A wire network of seven cells at flux 1/4 per square

· · · 1 2 3
4 5 1 1 6 ·
4 1 1 1 6 7

Equal digits mark the unit squares of one cell, and thin wires follow the cells' outlines. With f = 1/4 flux quanta per square, bound the lowest eigenvalue λ of (−i d/ds − a)², where a is the vector potential along a wire and junctions are Kirchhoff. In a superconductor, λ sets the Little–Parks shift of Tc.

Bounds are rounded outwards (lower ones down, upper ones up). Percentages come from the printed bounds.

From the picture's lower left corner, the junctions are at A(4, 3), B(5, 3), C(1, 2), D(2, 2), E(4, 2), F(5, 2), G(1, 1), H(5, 1), I(1, 0), J(4, 0), K(5, 0). A ring of length P whose flux is δ from an integer costs at least (2πδ/P)². Share out each wire's kinetic energy among rings:

cells enclosed | wires | P | flux | level | share | share×level ≥
1 | AD AE DG EJ GI IJ | 12 | 3/2 | π²/144 | 1/2 | 0.0342
3 | BF BF′ | 4 | 1/4 | π²/64 | 1/4 | 0.0385
4 | CG CI GI | 6 | 1/2 | π²/36 | 1/4 | 0.0685
5 | CD CG DG | 4 | 1/4 | π²/64 | 1/4 | 0.0385
6 | EF EJ FH HK JK | 6 | 1/2 | π²/36 | 1/4 | 0.0685
7 | HK HK′ | 4 | 1/4 | π²/64 | 1/2 | 0.0771
2, 3 | AB AE BF′ EF | 6 | 1/2 | π²/36 | 1/4 | 0.0685
1, 2, 4, 5 | AB AD BF CD CI EF EJ IJ | 16 | 5/2 | π²/256 | 1/4 | 0.0096
1, 2, 5, 6 | AB AD BF CD CG FH GI HK IJ JK | 14 | 5/2 | π²/196 | 1/4 | 0.0125

No wire's shares may exceed 1 in all, and each wire collects share×level from every ring through it. The phase θ is for later.

wire | cells beside it | ℓ | θ = 2πf∫x dy | share used | cost per probability
AB | 2 | 1 | 0 | 3/4 | 0.0685 + 0.0096 + 0.0125 = 0.0906
AD | 1 | 3 | −3π/2 | 1 | 0.0342 + 0.0096 + 0.0125 = 0.0563
AE | 1, 2 | 1 | −2π | 3/4 | 0.0342 + 0.0685 = 0.1027
BF | 2, 3 | 1 | −5π/2 | 3/4 | 0.0385 + 0.0096 + 0.0125 = 0.0606
BF′ | 3 | 3 | −3π | 1/2 | 0.0385 + 0.0685 = 0.1070
CD | 5 | 1 | 0 | 3/4 | 0.0385 + 0.0096 + 0.0125 = 0.0606
CG | 4, 5 | 1 | −π/2 | 3/4 | 0.0685 + 0.0385 + 0.0125 = 0.1195
CI | 4 | 4 | 0 | 1/2 | 0.0685 + 0.0096 = 0.0781
DG | 1, 5 | 2 | −π | 3/4 | 0.0342 + 0.0385 = 0.0727
EF | 2, 6 | 1 | 0 | 3/4 | 0.0685 + 0.0685 + 0.0096 = 0.1466
EJ | 1, 6 | 2 | −4π | 1 | 0.0342 + 0.0685 + 0.0096 = 0.1123
FH | 6 | 1 | −5π/2 | 1/2 | 0.0685 + 0.0125 = 0.0810
GI | 1, 4 | 1 | −π/2 | 1 | 0.0342 + 0.0685 + 0.0125 = 0.1152
HK | 6, 7 | 1 | −5π/2 | 1 | 0.0685 + 0.0771 + 0.0125 = 0.1581
HK′ | 7 | 3 | −3π | 1/2 | 0.0771
IJ | 1 | 3 | 0 | 1 | 0.0342 + 0.0096 + 0.0125 = 0.0563
JK | 6 | 1 | 0 | 1/2 | 0.0685 + 0.0125 = 0.0810

The cheapest wire bounds the whole, so λ ≥ 0.0563, set by AD and IJ. From above, London's trial state has constant modulus. If its phase winds (1, 0, 0, 1, 0, 1, 0) times around the cells, its loop currents 2πj obey Kirchhoff's equations, with lengths as resistances and winding − flux as the source:

12j₁ − j₂ − j₄ − 2j₅ − 2j₆ = 1 − 3/2
−j₁ + 4j₂ − j₃ − j₆ = −1/4
−j₂ + 4j₃ = −1/4
−j₁ + 6j₄ − j₅ = 1 − 1/2
−2j₁ − j₄ + 4j₅ = −1/4
−2j₁ − j₂ + 6j₆ − j₇ = 1 − 1/2
−j₆ + 4j₇ = −1/4

Thus j ≈ (−0.0476, −0.0841, −0.0835, 0.0637, −0.0704, 0.0449, −0.0513), and Σj×(right side) ≈ 0.1504. Times 4π², over the total length 30, this gives λ ≤ 0.1980. The windings (2, 0, 0, 0, 0, 1, 0) give the next-lowest value, 0.2104.

Solving on each wire gives an exact count. The levels below k² number Σ⌊kℓ/π⌋ plus the negative pivots of the Hermitian matrix with diagonal Σ cot kℓ and off-diagonals −Σexp(iθ)/sin kℓ.

Here every kℓ is below π, so only the pivots count.

k | pivots, A to K | count
0.4195 | 4.81, 3.55, 4.38, 1.78, 3.39, 3.44, 1.59, 2.90, 0.601, 1.67, 0.0014 | 0
0.4196 | 4.81, 3.55, 4.38, 1.77, 3.39, 3.44, 1.59, 2.90, 0.598, 1.66, −0.0021 | 1

The count gives 0.175980 ≤ λ ≤ 0.176065. The rings reach 32% of that upper bound, and London's exceeds it by 12%.

The three methods at this and other fields:

flux f | rings' bound, best shares | λ | London's bound | windings
1/16 | 0.0199 | 0.0431 to 0.0432 | 0.0477 | (1, 0, 0, 0, 0, 0, 0)
1/8 | 0.0301 | 0.0653 to 0.0654 | 0.0677 | (1, 0, 0, 0, 0, 0, 0)
3/16 | 0.0472 | 0.138 to 0.139 | 0.163 | (1, 0, 0, 0, 0, 1, 0)
1/4 | 0.0597 | 0.175980 to 0.176065 | 0.198 | (1, 0, 0, 1, 0, 1, 0)
3/8 | 0.0375 | 0.139 to 0.140 | 0.256 | (3, 0, 0, 1, 0, 1, 0)
1/2 | 0.0574 | 0.137 to 0.138 | 0.306 | (3, 0, 1, 1, 1, 1, 1)